Order of two Bloch levels at k = (0, 1, 0) in a base-centred orthorhombic lattice with space group Aem2

A particle in the infinite continuum has H = −∇² + V, with

V = 0.5 C₁ + C₂ + 0.6 C₃
C₁ = cos x
C₂ = sin x sin y cos z
C₃ = cos x sin 2z

The coordinates are the phases bᵢ·r of the conventional cell's reciprocal basis, so ∇² = ∂x² + 0.75∂y² + 1.25∂z², with energies in units of ħ²b₁²/2m. Reciprocal vectors G = (h, j, l) have integer entries with j + l even, and |G|² = h² + 0.75j² + 1.25l².

At Bloch vector k = (0, 1, 0), sector A is even under (x, y, z) → (x, −y + π, z), and odd under (−x, y + π, z). Sector B is odd under (−x, y + π, z) and (x, −y + π, z). Bound their lowest levels, E_A and E_B, and Δ = E_B − E_A.

Bounds are rounded outwards (lower ones down, upper ones up). Percentages and bounds on Δ come from the printed numbers.

Term by term V ≥ −(0.5×1 + 1×1 + 0.6×1) = −2.1, and subdividing the cell proves V ≥ v = −1.35.

Sector A has symmetrized waves of kinetic energy 0.75, 1.75, 2.25, …, of which ten are needed.

function | kinetic energy t | mean square
f₁ = sin y | 0.75 | 1/2
f₂ = cos x sin y | 1.75 | 1/4
f₃ = sin x cos z | 2.25 | 1/4
f₄ = cos 2x sin y | 4.75 | 1/4
f₅ = sin 2x cos z | 5.25 | 1/4
f₆ = sin x cos 2y cos z | 5.25 | 1/8
f₇ = sin y sin 2z | 5.75 | 1/4
f₈ = cos x sin y sin 2z | 6.75 | 1/8
f₉ = sin 2x cos 2y cos z | 8.25 | 1/8
f₁₀ = cos 2x sin y sin 2z | 9.75 | 1/8

C₁f₁ = f₂
C₂f₁ = (1/2) f₃ − (1/2) f₆
C₃f₁ = f₈
Vf₁ = 0.5 f₂ + 0.5 f₃ − 0.5 f₆ + 0.6 f₈
C₁f₂ = (1/2) f₁ + (1/2) f₄
C₂f₂ = (1/4) f₅ − (1/4) f₉
C₃f₂ = (1/2) f₇ + (1/2) f₁₀
Vf₂ = 0.25 f₁ + 0.25 f₄ + 0.25 f₅ + 0.3 f₇ − 0.25 f₉ + 0.3 f₁₀

So f₁ has energy θ = 0.75, and squared couplings (after normalization) w₂ = 0.5²/2 = 0.125, w₃ = 0.5²/2 = 0.125, w₆ = 0.5²/4 = 0.0625 and w₈ = 0.6²/4 = 0.09. Orthogonal to f₁ and f₂, H ≥ t + v ≥ 2.25 − 1.35 = 0.9. So E = 0.378 is a lower bound if the Schur complement of H − E on f₁ and f₂ is nonnegative. Each other function lowers that by at most the product of its couplings over t + v − E, which leaves 1/2 × [[a, b], [b, c]], with
a = 0.372 − 0.125/0.522 − 0.0625/3.522 − 0.09/5.022 ≥ 0.0968
c = 0.686 − 0.03125/3.022 − 0.03125/3.522 − 0.045/4.022 − 0.015625/6.522 − 0.0225/8.022 ≥ 0.6503
b = 0.25
As a > 0 and ac ≥ b², E_A ≥ 0.378. From above, f₁ + u f₂ has energy (0.75 + 0.5 u + 0.875 u²)/(1 + 0.5 u²), and u = −0.45 gives E_A ≤ 0.638.

Sector B starts at t = 0.75, 1.75, 4.75, …, of which eight are needed.

function | t | mean square
g₁ = cos y | 0.75 | 1/2
g₂ = cos x cos y | 1.75 | 1/4
g₃ = cos 2x cos y | 4.75 | 1/4
g₄ = sin x sin 2y cos z | 5.25 | 1/8
g₅ = cos y sin 2z | 5.75 | 1/4
g₆ = cos x cos y sin 2z | 6.75 | 1/8
g₇ = sin 2x sin 2y cos z | 8.25 | 1/8
g₈ = cos 2x cos y sin 2z | 9.75 | 1/8

C₁g₁ = g₂
C₂g₁ = (1/2) g₄
C₃g₁ = g₆
Vg₁ = 0.5 g₂ + 0.5 g₄ + 0.6 g₆
C₁g₂ = (1/2) g₁ + (1/2) g₃
C₂g₂ = (1/4) g₇
C₃g₂ = (1/2) g₅ + (1/2) g₈
Vg₂ = 0.25 g₁ + 0.25 g₃ + 0.3 g₅ + 0.25 g₇ + 0.3 g₈

Here θ = 0.75, and w₂ = 0.5²/2 = 0.125, w₄ = 0.5²/4 = 0.0625 and w₆ = 0.6²/4 = 0.09. Keeping g₁ and g₂, with E = 0.598 below 4.75 − 1.35:
a = 0.152 − 0.0625/3.302 − 0.09/4.802 ≥ 0.1143
c = 0.576 − 0.03125/2.802 − 0.045/3.802 − 0.015625/6.302 − 0.0225/7.802 ≥ 0.5476
b = 0.25
As a > 0 and ac ≥ b², E_B ≥ 0.598. From above, g₁ + u g₂ has energy (0.75 + 0.5 u + 0.875 u²)/(1 + 0.5 u²), and u = −0.45 gives E_B ≤ 0.638.

So far −0.04 ≤ Δ ≤ 0.26, which leaves the order open. Now let P project on a sector's n functions of least kinetic energy, listed above or not. Ritz's upper bound ignores the rest. Schur's lower bound keeps the couplings to them, but lowers V to −1.35 among them. Aronszajn's lowers W = V + 1.35 ≥ 0 to WP(PWP)⁻¹PW, and also bounds the second level, which Temple's inequality needs.

sector | n | Ritz (upper) | Schur | Aronszajn | Temple | (upper − best lower)/splitting | time
A | 1 | 0.75 | 0.11 | 0.21 | no bound | 777% | 5 ms
A | 4 | 0.570 | 0.528 | 0.530 | 0.425 | 58% | 5 ms
A | 9 | 0.555 | 0.533 | 0.534 | 0.470 | 30% | 5 ms
A | 20 | 0.53776 | 0.53757 | 0.53758 | 0.53586 | 0.26% | 6 ms
A | 47 | 0.537616 | 0.537592 | 0.537592 | 0.537275 | 0.035% | 9 ms
A | 107 | 0.53759362 | 0.53759359 | 0.53759359 | 0.53759312 | 4.3×10⁻⁵% | 24 ms
B | 1 | 0.75 | 0.17 | 0.24 | −0.58 | 734% | 4 ms
B | 3 | 0.637 | 0.598 | 0.600 | 0.503 | 53% | 3 ms
B | 7 | 0.623 | 0.603 | 0.603 | 0.541 | 29% | 4 ms
B | 16 | 0.607103 | 0.607051 | 0.607052 | 0.606528 | 0.073% | 5 ms
B | 37 | 0.607067 | 0.607055 | 0.607056 | 0.606896 | 0.016% | 7 ms
B | 83 | 0.60705645 | 0.60705643 | 0.60705643 | 0.60705631 | 2.9×10⁻⁵% | 16 ms

Hence 0.06946281 ≤ Δ ≤ 0.06946286, and A is lower. Among all the levels at this k (uncertified), E_A is band 1 and E_B is band 2.

First-order perturbation theory gives Δ = 0, missing the splitting. Second order gives 0.75 − 0.125/1 − 0.125/1.5 − 0.0625/4.5 − 0.09/6 ≈ 0.5128 for A, which is provably too low, by about 36% of |Δ|. For B it gives 0.75 − 0.125/1 − 0.0625/4.5 − 0.09/6 ≈ 0.5961, which is provably too low, by about 16% of |Δ|.

Against E_B ≈ 0.60706, at n = 7 the Ritz value, 0.62264, is 0.01558 too high and the Schur bound, 0.60304, is 0.00402 too low. The omitted part of the state has mean kinetic energy 6.9 and mean potential −0.1 (uncertified), where the bound assumes −1.35. Giving every omitted function the least of their kinetic energies, 6.75, makes the Schur bound 0.60243, which multiplies its error by 1.2. Using the floor −2.1 instead makes the Schur bound 0.59948, which multiplies its error by 1.9.